A waveguide of width 4 with four bulges

x | 0 | 3 | 7 | 13 | 14 | 20 | 22 | 23 | 25 | 28 | 29
ceiling | 4 | 5 | 2 | 6 | 6 | 10 | 9 | 7 | 6 | 6 | 4
floor | 0 | 0 | 0 | 1 | 2 | 3 | 1 | 2 | 3 | 1 | 0

Two hard walls run straight between these heights, and level beyond them. Bound the eigenvalues λₙ of −∇² below the continuum.

Bounds are rounded outwards (lower ones down, upper ones up), and all levels with the potential V are rounded down. Gaps and percentages come from the printed numbers, and those over 300% keep two significant digits.

The continuum's edge is π²/16 = 0.6168503. A cross-section of width w costs at least V = π²/w², so the lowest level of −f″ + Vf is a lower bound. Trial states f(x) times the local transverse ground state instead see W = V + (π²(a² + ab + b²)/3 + (a − b)²/4)/w², where a and b are the floor's and ceiling's slopes. So every level of −f″ + Wf is an upper bound (Born–Huang).

x | w | a, b | Ww²
0 to 3 | 4 to 5 | 0, 1/3 | 28π²/27 + 1/36 = 10.26
3 to 7 | 5 to 2 | 0, −3/4 | 19π²/16 + 9/64 = 11.86
7 to 13 | 2 to 5 | 1/6, 2/3 | 43π²/36 + 1/16 = 11.85
13 to 14 | 5 to 4 | 1, 0 | 4π²/3 + 1/4 = 13.41
14 to 20 | 4 to 7 | 1/6, 2/3 | 43π²/36 + 1/16 = 11.85
20 to 22 | 7 to 8 | −1, −1/2 | 19π²/12 + 1/16 = 15.69
22 to 23 | 8 to 5 | 1, −2 | 2π² + 9/4 = 21.99
23 to 25 | 5 to 3 | 1/2, −1/2 | 13π²/12 + 1/4 = 10.94
25 to 28 | 3 to 5 | −2/3, 0 | 31π²/27 + 1/9 = 11.44
28 to 29 | 5 to 4 | −1, −2 | 10π²/3 + 1/4 = 33.15

At the energy edge − κ², the solution that decays on the left starts with f′/f = κ. By Sturm, a level lies lower exactly if f has a node or ends with f′/f < −κ. In unit steps, integrate with each step's least V at κ = 0.58, and with its largest W at κ = 0.4. The integration carries unrounded values.

to x | w there | least V | f′/f | largest W | f′/f
1 | 13/3 | 0.526 | 0.525 | 0.641 | 0.417
2 | 14/3 | 0.453 | 0.460 | 0.547 | 0.359
3 | 5 | 0.395 | 0.395 | 0.471 | 0.275
4 | 17/4 | 0.395 | 0.366 | 0.657 | 0.368
5 | 7/2 | 0.546 | 0.457 | 0.968 | 0.613
6 | 11/4 | 0.806 | 0.651 | 1.568 | 0.989
7 | 2 | 1.305 | 0.956 | 2.965 | 1.553
8 | 5/2 | 1.579 | 1.119 | 2.963 | 1.582
9 | 3 | 1.097 | 0.936 | 1.896 | 1.230
10 | 7/2 | 0.806 | 0.769 | 1.317 | 0.969
11 | 4 | 0.617 | 0.633 | 0.967 | 0.768
12 | 9/2 | 0.487 | 0.519 | 0.741 | 0.604
13 | 5 | 0.395 | 0.420 | 0.585 | 0.460
14 | 4 | 0.395 | 0.377 | 0.838 | 0.567
15 | 9/2 | 0.487 | 0.422 | 0.741 | 0.544
16 | 5 | 0.395 | 0.378 | 0.585 | 0.439
17 | 11/2 | 0.326 | 0.308 | 0.474 | 0.317
18 | 6 | 0.274 | 0.231 | 0.392 | 0.189
19 | 13/2 | 0.234 | 0.148 | 0.329 | 0.047
20 | 7 | 0.201 | 0.058 | 0.281 | −0.134
21 | 15/2 | 0.175 | −0.048 | 0.320 | −0.323
22 | 8 | 0.154 | −0.189 | 0.279 | −0.780
23 | 5 | 0.154 | −0.399 | 0.880 | −1.298
24 | 4 | 0.395 | −0.470 | 0.684 | node
25 | 3 | 0.617 | −0.290 | 1.216 | –
26 | 11/3 | 0.734 | 0.141 | 1.271 | –
27 | 13/3 | 0.526 | 0.326 | 0.851 | –
28 | 5 | 0.395 | 0.332 | 0.609 | –
29 | 4 | 0.395 | 0.335 | 2.072 | –

The first ends above −0.58 with no node, so no level is below 0.2804. The second has a node, so λ₁ ≤ 0.4569. These and finer steps give these levels, where with V only the first is a bound:

step | levels with V | with W
1 | 0.2840, 0.4784, 0.5629, 0.5820 | 0.4491
1/4 | 0.3047, 0.5200, 0.5886, 0.61259 | 0.4129, 0.6168387
1/32 | 0.3116, 0.5332, 0.5958, 0.616580 | 0.4035, 0.61528

Cutting off a lead 1.5 widths down with a Robin wall of coefficient κ leaves a tail that costs at least its threshold minus κ². So λₙ is at least the smaller of that and the cut region's n-th level, which finite elements bound by Lehmann–Goerisch. The same functions, with tails that decay at the rate κ, give upper bounds. Binding is the edge minus the upper bound.

n | κ | lower | upper | binding/edge | gap/binding
1 | 0.498 | 0.368704 | 0.368707 | 40.2% | 0.0012%
2 | 0.07864 | 0.610662 | 0.610664 | 1.00% | 0.032%
3 | 0.06925 | 0.6120432 | 0.6120501 | 0.78% | 0.14%

Neumann cuts at x = 0 and 29 leave level 4 at or above 0.7600, so exactly three levels lie below the edge. Of the binding energies of the first three, in steps of 1/32, V gives 123%, 1400% and 440%, and W gives 86%, 25% and nothing. The stepped V also has one spurious level.